Quantum Max Cut on a graph with 7 vertices and 18 edges

On 7 qubits, hᵢⱼ = (1 − SWAPᵢⱼ)/2 projects on a singlet. Bound the top eigenvalue λ of Σ hᵢⱼ over the 18 edges 1–2, 1–3, 1–4, 1–7, 2–3, 2–4, 2–5, 2–6, 3–4, 3–5, 3–6, 3–7, 4–5, 4–6, 4–7, 5–6, 5–7, 6–7.

Bounds are rounded outwards (lower ones down, upper ones up). Percentages come from the printed bounds, and the share of λ that the matching achieves is rounded down.

Any state's score bounds λ from below. A maximum cut, {1,4,5,6} | {2,3,7}, misses 1–4, 2–3, 3–7, 4–5, 4–6, 5–6, and scores 12/2 as a product state. Singlets on the matching 1–7, 2–6, 3–5 leave 1/4 on the other edges, and score 3 + 15/4 = 6.75.

From above, a star of d edges has Σh ≤ (d+1)/2, so the positive parts of 2⟨h⟩ − 1 form a fractional matching. Its dual, yᵢ + yⱼ ≥ 1 with y = 1/2 on every vertex, gives λ ≤ (18 + 3.5)/2 = 10.75.

Squares of Hermitian operators are nonnegative, and expand by h² = h and {hᵢⱼ, hᵢₖ} = (hᵢⱼ + hᵢₖ − hⱼₖ)/2. Images are under the 8 symmetries generated by (5 6), (3 4) and (2 7).
  (7 − 3(h₁₂ + h₁₃ + h₁₄ + h₁₇))² = 49 − 19.5(h₁₂ + h₁₃ + h₁₄ + h₁₇) − 4.5(h₂₃ + h₂₄ + h₂₇ + h₃₄ + h₃₇ + h₄₇), weight 18
  (9 − 4(h₁₂ + h₂₃ + h₂₄ + h₂₅ + h₂₆))² = 81 − 24(h₁₂ + h₂₃ + h₂₄ + h₂₅ + h₂₆) − 8(h₁₃ + h₁₄ + h₁₅ + h₁₆ + h₃₄ + h₃₅ + h₃₆ + h₄₅ + h₄₆ + h₅₆), weight 12, 2 images
  (9 − 4(h₁₃ + h₂₃ + h₃₄ + h₃₅ + h₃₆ + h₃₇))² ≤ 81 − 16(h₁₃ + h₂₃ + h₃₄ + h₃₅ + h₃₆ + h₃₇) − 8(h₁₂ + h₁₄ + h₁₇ + h₂₄ + h₂₅ + h₂₆ + h₄₅ + h₄₆ + h₄₇ + h₅₆ + h₅₇ + h₆₇) (non-edges dropped), weight 12, 2 images
  (9 − 4(h₂₅ + h₃₅ + h₄₅ + h₅₇) − 5h₅₆)² = 81 − 22(h₂₅ + h₃₅ + h₄₅ + h₅₇) − 25h₅₆ − 8(h₂₃ + h₂₄ + h₂₇ + h₃₄ + h₃₇ + h₄₇) − 10(h₂₆ + h₃₆ + h₄₆ + h₆₇), weight 11, 2 images
The weighted sum is ≥ 0, with constant 18×49 + 2×12×81 + 2×12×81 + 2×11×81 = 6552. Dropping non-edges, each coefficient of −h should reach 832:
  1–2, 1–7: 18×19.5 + 12×24 + 2×12×8 = 831, short by 1 each
  1–3, 1–4: 18×19.5 + 3×12×8 + 12×16 = 831, short by 1 each
  2–3, 2–4, 3–7, 4–7: 18×4.5 + 12×24 + 12×16 + 12×8 + 2×11×8 = 833
  2–5, 2–6, 5–7, 6–7: 12×24 + 2×12×8 + 11×22 + 11×10 = 832
  3–4: 18×4.5 + 2×12×8 + 2×12×16 + 2×11×8 = 833
  3–5, 3–6, 4–5, 4–6: 3×12×8 + 12×16 + 11×22 + 11×10 = 832
  5–6: 4×12×8 + 2×11×25 = 934
Since h ≤ 1, λ ≤ (6552 + 4)/832 < 7.8799.

Diagonalization certifies 7.49999 ≤ λ ≤ 7.50001. Measured from the lower end, the stars are 43% off and these squares 5.1%. At level k of a hierarchy, a semidefinite program finds the best sum of squares of degree-k polynomials in Paulis or swaps:
  Pauli level 1 (9 moments): λ ≤ 9.3751, 25% off
  swap level 1 (36 moments): λ ≤ 7.7916, 3.9% off
  Pauli level 2 (36 moments): λ ≤ 7.7824, 3.8% off
  swap level 2 (59 moments, 0.3 s): λ ≤ 7.50001, <0.001% off

Uncertified ⟨h⟩ at swap level 1 (in brackets, one of several top eigenstates, symmetrized), for one edge of each symmetry class: 0.66 (0.62) on 1–2, 0.43 (0.44) on 1–3, 0.22 (0.28) on 2–3, 0.57 (0.62) on 2–5, 0.38 (0.01) on 3–4, 0.49 (0.44) on 3–5, 0.12 (0.00) on 5–6. The relaxation puts 7.850 on the 21 pairs within {1…7}, where a total spin ≥ 1/2 allows (7 − 1)(7 + 3)/8 = 7.5. That constraint alone gives 7.50001, closing over 99% of the gap. Summed before rounding, the relaxation puts 4.034 on 2–3, 2–4, 2–5, 2–6, 3–4, 3–5, 3–6, 4–5, 4–6, 5–6, whose top eigenvalue is ≈ 4.000. That constraint with its symmetry images gives 7.7900, closing 1% of the gap.

Total spin 7/2 scores 0. For each lower total spin S, the top eigenvalue, and its bound from swap level 1 with ⟨hS²⟩ = S(S+1)⟨h⟩ imposed:
  S = 5/2, irrep [6,1], dimension 7 − 1 = 6: 3.5; bound 3.501
  S = 3/2, irrep [5,2], dimension 21 − 7 = 14: 6; bound 6.001
  S = 1/2, irrep [4,3], dimension 35 − 21 = 14: 7.5; bound 7.501
Only S = 1/2 has a bound reaching λ.

By the printed squares alone, the matching achieves 6.75/7.8799 ≥ 85.6% of λ.